Magnetization curves of an Ising model on the spinel cation lattice, with J₁, J₂, J₄ and J₅′

The infinite spinel cation lattice has sites (1,1,−3), (3,−1,−1) of type A and (0,0,0), (2,2,0), (2,0,2), (0,2,2) of type B, repeated with periods (4,4,0), (4,0,4) and (0,4,4), with metric R² = x² + y² + z². Each site has a spin σ = ±1, and H = Σ J σᵢσⱼ, counting each pair once, with couplings labelled by symmetry class.

class | R² | example | pairs per site
1 | 8 | (0,0,0) to (2,2,0), B–B | 2
2 | 11 | (−3,1,1) to (0,0,0), A–B | 4
4 | 24 | (0,0,0) to (4,−2,2), B–B | 4
5′ | 27 | (3,3,3) to (0,0,0), A–B, Δz = ±3 | 4/3

Bound the least energy per site E₀ at each magnetization M from 0 to 1, for (J₁, J₂, J₄, J₅′) = (20, 1, 5, 3), (6, 6, 1, 4), (4, 1, −2, 2), (20, −10, 4, −3) and (4, 1, −1, 2).

With spatial averages M = ⟨σ⟩ and C = ⟨σᵢσⱼ⟩, the energy per site is E = 2J₁C₁ + 4J₂C₂ + 4J₄C₄ + (4/3)J₅′C₅′. An inequality that holds in every state of a small cluster can be averaged over all the cluster's symmetry images. That makes it a linear constraint on these moments in any configuration, periodic or not. Below, a, b, c, … are the values on a cluster's sites, in order, and brackets give the classes of their pairs. Coexisting domains of two structures attain the chord between their points (M, E). Kanamori's method proves a chord to be E₀ by writing E minus the chord as a sum of nonnegative terms. Overall M = (M_A + 2M_B)/3.

For (20, 1, 5, 3), E = 40C₁ + 4C₂ + 20C₄ + 4C₅′. A search of periodic cells suggests these structures, with moments (M_A, M_B, C₁, C₂, C₄, C₅′):
I: σ = +1 only where x ≡ 0 mod 4 (6-site cell); (−1, 0, −1/3, 0, −1/3, 0); M = −1/3, E = −20
II: σ = −1 only where x ≡ 0 mod 4 (6-site cell); (1, 0, −1/3, 0, −1/3, 0); M = 1/3, E = −20
III: σ = −1 only where x + y + z ≡ 0 mod 8 (6-site cell); (1, 1/2, 0, 1/2, 0, 1/2); M = 2/3, E = 4
IV: σ = +1 everywhere; (1, 1, 1, 1, 1, 1); M = 1, E = 68

On the equilateral triangle a (−4,2,−2), b (0,0,0), c (−2,4,2) [types BBB; all pairs in class 4], ⟨(a+b+c)²⟩ = 3 + 6C₄ ≥ 1, as the sum is odd, so L₁ = 1 + 3C₄ ≥ 0.
On the equilateral triangle a (0,0,0), b (2,2,0), c (2,0,2) [types BBB; all pairs in class 1], (a+b+c)² ≥ 1 gives L₂ = 1 + 3C₁ ≥ 0.
On a (0,−2,−2), b (3,−1,−1), c (0,0,0), d (2,2,0), e (2,0,2) [types BABBB; ac, cd, ce, de in class 1; ab, bc, bd, be in 2; ad, ae in 4], ⟨(a−b+c+d+e)²⟩ = 5 + 8C₁ − 8C₂ + 4C₄ ≥ 1, so L₃ = 1 + 2C₁ − 2C₂ + C₄ ≥ 0.
On a (3,−1,−1), b (0,0,0), c (2,2,0), d (2,0,2), e (0,2,2) [types ABBBB; bc, bd, be, cd, ce, de in 1; ab, ac, ad in 2; ae in 5′], ⟨(a+b+c+d+e)²⟩ = 5 + 12C₁ + 6C₂ + 2C₅′ ≥ 1, so L₄ = 2 + 6C₁ + 3C₂ + C₅′ ≥ 0.
Chord I–II is exact, as E + 20 = (16/3)L₁ + (8/3)L₂ + 4L₃ + 4L₄ ≥ 0.
On (0,0,0), (3,3,3) [types BA; in class 5′], L₅ = ⟨(1−a)(1−b)⟩ = 1 − M_A − M_B + C₅′ ≥ 0.
On (0,0,0), (−3,1,1) [types BA; in class 2], L₆ = ⟨(1−a)(1−b)⟩ = 1 − M_A − M_B + C₂ ≥ 0.
On the tetrahedron a (−2,−2,0), b (0,0,0), c (2,0,2), d (0,2,2) [types BBBB; ab, bc, bd, cd in 1; ac, ad in 4], ⟨(a+b+c+d−1)²⟩ = 5 − 8M_B + 8C₁ + 4C₄ ≥ 1, so L₇ = 1 − 2M_B + 2C₁ + C₄ ≥ 0.
Chord II–III is exact, as E − (72M − 44) = 4L₅ + 4L₆ + 20L₇ + 16(1 − M_A) ≥ 0.
On (0,0,0), (4,−2,2) [types BB; in class 4], L₈ = ⟨(1−a)(1−b)⟩ = 1 − 2M_B + C₄ ≥ 0.
On (0,0,0), (2,2,0) [types BB; in class 1], L₉ = ⟨(1−a)(1−b)⟩ = 1 − 2M_B + C₁ ≥ 0.
Chord III–IV is exact, as E − (192M − 124) = 4L₅ + 4L₆ + 20L₈ + 40L₉ + 56(1 − M_A) ≥ 0.

So in a field, with energy E − hM, M = 1/3 for 0 < h < 72, M = 2/3 for 72 < h < 192 and M = 1 for h > 192. A linear program at fixed M also bounds E₀, starting from the range that the one-site moments leave each term alone (Fréchet's inequalities). The table gives its bound at the M of II and III as larger clusters are admitted, and the worst gap there, relative to the 248/9 by which II beats a random arrangement with the same M, which has E = 68/9.

M | 1/3 | 2/3 | gap
each term alone (Fréchet) | −60 | 4 | 145%
plus L on ≤ 3 sites | −68/3 | 4 | 9.7%
plus L on ≤ 4 sites | −20 | 4 | 0
plus L on ≤ 5 sites | −20 | 4 | 0

For (6, 6, 1, 4), E = 12C₁ + 24C₂ + 4C₄ + (16/3)C₅′. The candidates are:
V: σ = −1 only where x − y + z ≡ 3, 4, 5 mod 8 (6-site cell); (−1, 1/2, 0, −1/2, 0, −1/2); M = 0, E = −44/3
VI: σ = −1 on type A and σ = +1 on type B; (−1, 1, 1, −1, 1, −1); M = 1/3, E = −40/3
III: M = 2/3, E = 44/3
IV: M = 1, E = 136/3

On (0,0,0), (−3,1,1), (−2,4,2) [types BAB; ab, bc in 2; ac in 4], (a+b+c)² ≥ 1 gives L₁₀ = 1 + 2C₂ + C₄ ≥ 0.
On (0,0,0), (2,2,0), (−1,−1,3) [types BBA; ab in 1; ac in 2; bc in 5′], (a+b+c)² ≥ 1 gives L₁₁ = 1 + C₁ + C₂ + C₅′ ≥ 0.
On (0,0,0), (−3,1,1), (0,2,2) [types BAB; ac in 1; ab, bc in 2], (a+b+c)² ≥ 1 gives L₁₂ = 1 + C₁ + 2C₂ ≥ 0.
On the sites of L₃, ⟨(a+2b+c+d+e−1)²⟩ = 9 − 4M_A − 8M_B + 8C₁ + 16C₂ + 4C₄ ≥ 1, so L₁₃ = 2 − M_A − 2M_B + 2C₁ + 4C₂ + C₄ ≥ 0.
Chord V–VI is exact, as E − (4M − 44/3) = (8/3)L₁₀ + (16/3)L₁₁ + 4L₁₂ + (4/3)L₁₃ ≥ 0.
On the sites of L₃, ⟨(a+b+c+d+e−2)²⟩ = 9 − 4M_A − 16M_B + 8C₁ + 8C₂ + 4C₄ ≥ 1, so L₁₄ = 2 − M_A − 4M_B + 2C₁ + 2C₂ + C₄ ≥ 0.
Chord VI–III is exact, as E − (84M − 124/3) = (16/3)L₅ + (64/3)L₆ + (8/3)L₈ + (28/3)L₉ + (4/3)L₁₄ ≥ 0.
Chord III–IV is exact, as E − (92M − 140/3) = (16/3)L₅ + 24L₆ + 4L₈ + 12L₉ + (4/3)(1 − M_A) ≥ 0.
So M = 0 for 0 < h < 4, M = 1/3 for 4 < h < 84, M = 2/3 for 84 < h < 92 and M = 1 for h > 92.

For (4, 1, −2, 2), E = 8C₁ + 4C₂ − 8C₄ + (8/3)C₅′. The candidates are:
VII: σ = −1 only at (−2,0,−2), (4,2,−2), (2,4,−2), (−2,−2,0), (0,0,0), (4,4,0), (4,−2,2), (2,0,2), (0,2,2), (2,−2,4), (−2,2,4), (0,4,4), with periods (8,0,0), (0,8,0), (0,0,8) (24-site cell); (1, −1/2, 0, −1/2, 1/2, −1/2); M = 0, E = −22/3
VI: M = 1/3, E = −20/3
VIII: σ = −1 only at (2,4,−2), (0,0,0), (4,−2,2), (−2,2,4), with periods (8,0,0), (0,8,0), (0,0,8) (24-site cell); (1, 1/2, 0, 1/2, 1/2, 1/2); M = 2/3, E = −2/3
IV: M = 1, E = 20/3

On (0,0,0), (2,2,0), (4,−2,2) [types BBB; ab in 1; ac, bc in 4], (a+b−c)² ≥ 1 gives L₁₅ = 1 + C₁ − 2C₄ ≥ 0.
On the sites of L₄, ⟨(2a+b+c+d+e−1)²⟩ = 9 − 4M_A − 8M_B + 12C₁ + 12C₂ + 4C₅′ ≥ 1, so L₁₆ = 2 − M_A − 2M_B + 3C₁ + 3C₂ + C₅′ ≥ 0.
Chord VII–VI is exact, as E − (2M − 22/3) = 2L₁₁ + 4L₁₅ + (2/3)L₁₆ ≥ 0.
On the sites of L₄, ⟨(a+b+c+d+e−2)²⟩ = 9 − 4M_A − 16M_B + 12C₁ + 6C₂ + 2C₅′ ≥ 1, so L₁₇ = 4 − 2M_A − 8M_B + 6C₁ + 3C₂ + C₅′ ≥ 0.
Chord VI–VIII is exact, as E − (18M − 38/3) = (7/3)L₅ + 3L₆ + 2L₉ + 4L₁₅ + (1/3)L₁₇ ≥ 0.
Chord VIII–IV is exact, as E − (22M − 46/3) = (8/3)L₅ + 4L₆ + 4L₉ + 4L₁₅ + (2/3)(1 − M_A) ≥ 0.
So M = 0 for 0 < h < 2, M = 1/3 for 2 < h < 18, M = 2/3 for 18 < h < 22 and M = 1 for h > 22. At M = 1/3 the linear program's bound, with Fréchet's inequalities always kept, drops from −20/3 to −32/3 without L₁₅. No other single L matters there.

For (20, −10, 4, −3), E = 40C₁ − 40C₂ + 16C₄ − 4C₅′. The candidates are:
IX: σ = +1 only where x − y + z ≡ 4 mod 8 (6-site cell); (−1, −1/2, 0, 1/2, 0, 1/2); M = −2/3, E = −22
III: M = 2/3, E = −22
IV: M = 1, E = 12

On the sites of L₁₀, (a−b+c)² ≥ 1 gives L₁₈ = 1 − 2C₂ + C₄ ≥ 0.
On the sites of L₁₁, (a+b−c)² ≥ 1 gives L₁₉ = 1 + C₁ − C₂ − C₅′ ≥ 0.
On the sites of L₄, ⟨(b+c+d+e−a)²⟩ = 5 + 12C₁ − 6C₂ − 2C₅′ ≥ 1, so L₂₀ = 2 + 6C₁ − 3C₂ − C₅′ ≥ 0.
Chord IX–III is exact, as E + 22 = 13L₃ + 3L₁₈ + 2L₁₉ + 2L₂₀ ≥ 0.
Chord III–IV is exact, as E − (102M − 90) = 4L₅ + 32L₉ + 16L₁₈ + 8L₁₉ + 30(1 − M_A) ≥ 0.
So M = 2/3 for 0 < h < 102 and M = 1 for h > 102. At M = 2/3 the linear program's bound drops from −22 to −68/3 without L₁₈. No other single L matters there.

For (4, 1, −1, 2), E = 8C₁ + 4C₂ − 4C₄ + (8/3)C₅′. The candidates are:
VII: M = 0, E = −16/3
X: σ = −1 only where 2x + y ≡ 0, 6 mod 8 (12-site cell); (1, 0, −1/3, 0, 1/3, 0); M = 1/3, E = −4
VIII: M = 2/3, E = 4/3
IV: M = 1, E = 32/3

On a (3,−1,−1), b (−1,3,−1), c (0,0,0), d (2,2,0), e (2,0,2), f (0,2,2), g (−1,−1,3), k (3,3,3) [types AABBBBAA], add these lines, whose means follow the arrows:
  −(a + b + g + k) → −4M_A
  −2(c + d + e + f) → −8M_B
  3(cd + ce + cf + de + df + ef) → 18C₁
  ac + ad + ae + bc + bd + bf + cg + dk + eg + ek + fg + fk → 12C₂
  2(af + be + ck + dg) → 8C₅′
Over 2⁸ states the least sum is −10, so L₂₁ = 5 − 2M_A − 4M_B + 9C₁ + 6C₂ + 4C₅′ ≥ 0.
Chord VII–X is exact, as E − (4M − 16/3) = 2L₁₅ + (2/3)L₂₁ ≥ 0.
Chord X–VIII is exact, as E − (16M − 28/3) = (17/9)L₅ + (5/3)L₆ + 2L₁₅ + (8/9)L₁₇ + (1/9)L₂₀ ≥ 0.
Chord VIII–IV is exact, as E − (28M − 52/3) = (8/3)L₅ + 4L₆ + 6L₉ + 2L₁₅ + (8/3)(1 − M_A) ≥ 0.
So M = 0 for 0 < h < 4, M = 1/3 for 4 < h < 16, M = 2/3 for 16 < h < 28 and M = 1 for h > 28. At M = 0 the linear program's bound drops from −16/3 to −8 without L₁₅. No other single L matters there.

The searches whose results were kept took 0.1 s, with candidate clusters and inequalities already listed.